Heat-bath dynamics of sequences of 5 letters with forbidden neighbours

Each site of an infinite chain holds one of a, b, c, d, e. There may be no string be, cd, ce, dc, dd, de, eb, ec or ed. All allowed configurations have equal weight. At rate 1 each site is redrawn given all the others. Bound the generator's gap Δ in equilibrium.

All bounds are rounded outwards (lower ones down, upper ones up). The percentage width comes from the printed bounds, as does the percentage after “at least”, which is rounded down.

Minus the generator is H = Σhᵢ, with projectors hᵢ = 1 − (conditional average over site i). In each context, with a dot for that site, the odds of a:b:c:d:e are
1:1:1:1:1 in a·a
1:1:1:1:0 in a·b b·a b·b
1:1:1:0:0 in a·c b·c c·a c·b c·c
1:1:0:0:0 in a·d b·d c·d d·a d·b d·c d·d
1:0:0:0:1 in a·e e·a e·e
Elsewhere its value is forced.
The moves connect all fillings of 2 or more sites, so only constants are invariant.

Path coupling gives Δ ≥ κ if a one-site difference between two copies always heals faster, by κ, than it spreads. The same update rule extends to forbidden configurations, so the copies may pass through those. The difference heals at rate 1, and spreads at the total variation by which it shifts a neighbour's law. When the site beyond is a, b, c, d, e, that is:
difference | either side | worst total
a/b | 1/5, 0, 0, 0, 1/2 | 1
a/c | 2/5, 1/4, 0, 0, 1/2 | 1
a/d | 3/5, 1/2, 1/3, 0, 1/2 | 6/5
a/e | 3/5, 3/4, 2/3, 1/2, 0 | 3/2
b/c | 1/4, 1/4, 0, 0, 0 | 1/2
b/d | 1/2, 1/2, 1/3, 0, 0 | 1
b/e | 3/4, 3/4, 2/3, 1/2, 1/2 | 3/2
c/d | 1/3, 1/3, 1/3, 0, 0 | 2/3
c/e | 2/3, 2/3, 2/3, 1/2, 1/2 | 4/3
d/e | 1/2, 1/2, 1/2, 1/2, 1/2 | 1
So κ = 1 − 3/2 = −1/2, which fails.

H² is H plus anticommutators, and only nearby ones can be negative. They obey {hᵢ,hⱼ} ≥ −c(hᵢ + hⱼ), with c the largest canonical correlation below 1 between the two sites, given the rest. The leading cases, one for each nonzero value:
context | joint weights | c²
a··a | [[1,1,1,1,1], [1,1,1,1,0], [1,1,1,0,0], [1,1,0,0,0], [1,0,0,0,1]] | 57600x⁴ − 29584x³ + 4136x² − 153x + 1 = 0, x = 0.308
a··b | [[1,1,1,1,0], [1,1,1,1,0], [1,1,1,0,0], [1,1,0,0,0], [1,0,0,0,0]] | 1440x³ − 472x² + 41x − 1 = 0, x = 0.206
a··c | [[1,1,1,0,0], [1,1,1,0,0], [1,1,1,0,0], [1,1,0,0,0], [1,0,0,0,0]] | 120x² − 25x + 1 = 0, x = (25 + √145)/240
a··d | [[1,1,0,0,0], [1,1,0,0,0], [1,1,0,0,0], [1,1,0,0,0], [1,0,0,0,0]] | 1/10
a··e | [[1,0,0,0,1], [1,0,0,0,0], [1,0,0,0,0], [1,0,0,0,0], [1,0,0,0,1]] | 3/10
b··b | [[1,1,1,1,0], [1,1,1,1,0], [1,1,1,0,0], [1,1,0,0,0], [0,0,0,0,0]] | 144x² − 28x + 1 = 0, x = (7 + √13)/72
b··c | [[1,1,1,0,0], [1,1,1,0,0], [1,1,1,0,0], [1,1,0,0,0], [0,0,0,0,0]] | 1/12
b··e | [[1,0,0,0,1], [1,0,0,0,0], [1,0,0,0,0], [1,0,0,0,0], [0,0,0,0,0]] | 3/8
c··e | [[1,0,0,0,1], [1,0,0,0,0], [1,0,0,0,0], [0,0,0,0,0], [0,0,0,0,0]] | 1/3
d··e | [[1,0,0,0,1], [1,0,0,0,0], [0,0,0,0,0], [0,0,0,0,0], [0,0,0,0,0]] | 1²/(2·1·2·1) = 1/4
So c ≤ 0.613: H² ≥ (1 − 2c)H has coefficient −0.226 and fails.

The transfer matrix on a, b, c, d, e is [[1,1,1,1,1], [1,1,1,1,0], [1,1,1,0,0], [1,1,0,0,0], [1,0,0,0,1]]. From x⁵ − 4x⁴ + 6x² − x − 1 = 0 its top eigenvalue is 3.553, with eigenvector (1, 0.8898, 0.7401, 0.5318, 0.3916). Unrounded, these give P(aa) = 0.1014, P(ab) = 0.0902, P(ac) = 0.0750, P(ad) = 0.0539, P(ae) = 0.0397, P(ba) = 0.0902, P(bb) = 0.0803, P(bc) = 0.0668, P(bd) = 0.0480, P(ca) = 0.0750, P(cb) = 0.0668, P(cc) = 0.0555, P(da) = 0.0539, P(db) = 0.0480, P(ea) = 0.0397, P(ee) = 0.0156.

Upper bounds. A test function Σₓe^(ikx)uₓ gives Δ ≤ f/S, its Dirichlet form over its variance, per site. Below, [w] is 1 where the string w occurs and 0 elsewhere. For u = [e] at k = 0, f sums probability × rate × |change|² over one direction of each move that contributes: a(e→a)a 0.0285 × 1/5 × 1; a(e→a)e 0.0112 × 1/2 × 1; a(e→b)a 0.0285 × 1/5 × 1; a(e→c)a 0.0285 × 1/5 × 1; a(e→d)a 0.0285 × 1/5 × 1; e(e→a) 0.0156 × 1/2 × 1. S is the Fourier sum of the covariances at all distances, and both come from unrounded values. The best few distinct bounds from each length of string, with k the best multiple of π/2 or π/3 for each u:
u | mean | covariance at distance 0, 1, … | k | S | f | Δ ≤
[e] | 0.0553 | 0.0522, 0.0125, 0.00570 | 0 | 0.0947 | 0.0362 | 0.383
[a] − [d] | 0.258 | 0.395, −0.0732, 0.0314 | π | 0.625 | 0.325 | 0.520
[b] − [e] | 0.230 | 0.288, 0.0429, 0.0263 | 0 | 0.449 | 0.233 | 0.519
[c] − [e] | 0.142 | 0.232, 0.0509, 0.0189 | 0 | 0.390 | 0.189 | 0.485
[ae] | 0.0397 | 0.0381, −0.00158, 0.00157 | 0 | 0.0390 | 0.0250 | 0.642
[ee] | 0.0156 | 0.0153, 0.00413, 0.000990 | 0 | 0.0269 | 0.0199 | 0.740
Optimizing u on 2, 3, 4 sites (11, 42, 146 parameters, 0.1 s) gives Δ ≤ 0.313, 0.291, 0.290 at k = 0.

Lower bounds. Let εₘ be the least nonzero level of m consecutive terms with the worst fixed boundary. Terms more than 1 apart commute, so their products are ≥ 0, and ‖h‖ ≤ 1. Squaring the block and adding its translates, as Knabe did, then gives Δ ≥ (mεₘ − 1)/(m − 1). Gosset and Mozgunov's weights j(m + 1 − j) on the terms give (25/21)(ε₄ − 1/5) at m = 4. A semidefinite program also finds a γ for which H² − γH splits into positive m-term pieces and positive distant products, so Δ ≥ γ.
m | largest matrix | εₘ ≥ | that boundary | Knabe | Gosset–Mozgunov | unknowns in the program | γ | seconds
2 | 16 | 0.3876 | b…e | none | none | 53 | fails (≈ −0.11) | 0.1
3 | 58 | 0.3375 | a…e | 1/160 | 5/96 | 908 | 0.221 | 1
4 | 204 | 0.2993 | e…e | 0.0657 | 0.118 | – | not run | 0.1

So 0.221 ≤ Δ ≤ 0.290, a width of 24% of the upper bound. The level ε₄ exceeds Δ by at least 3.2%.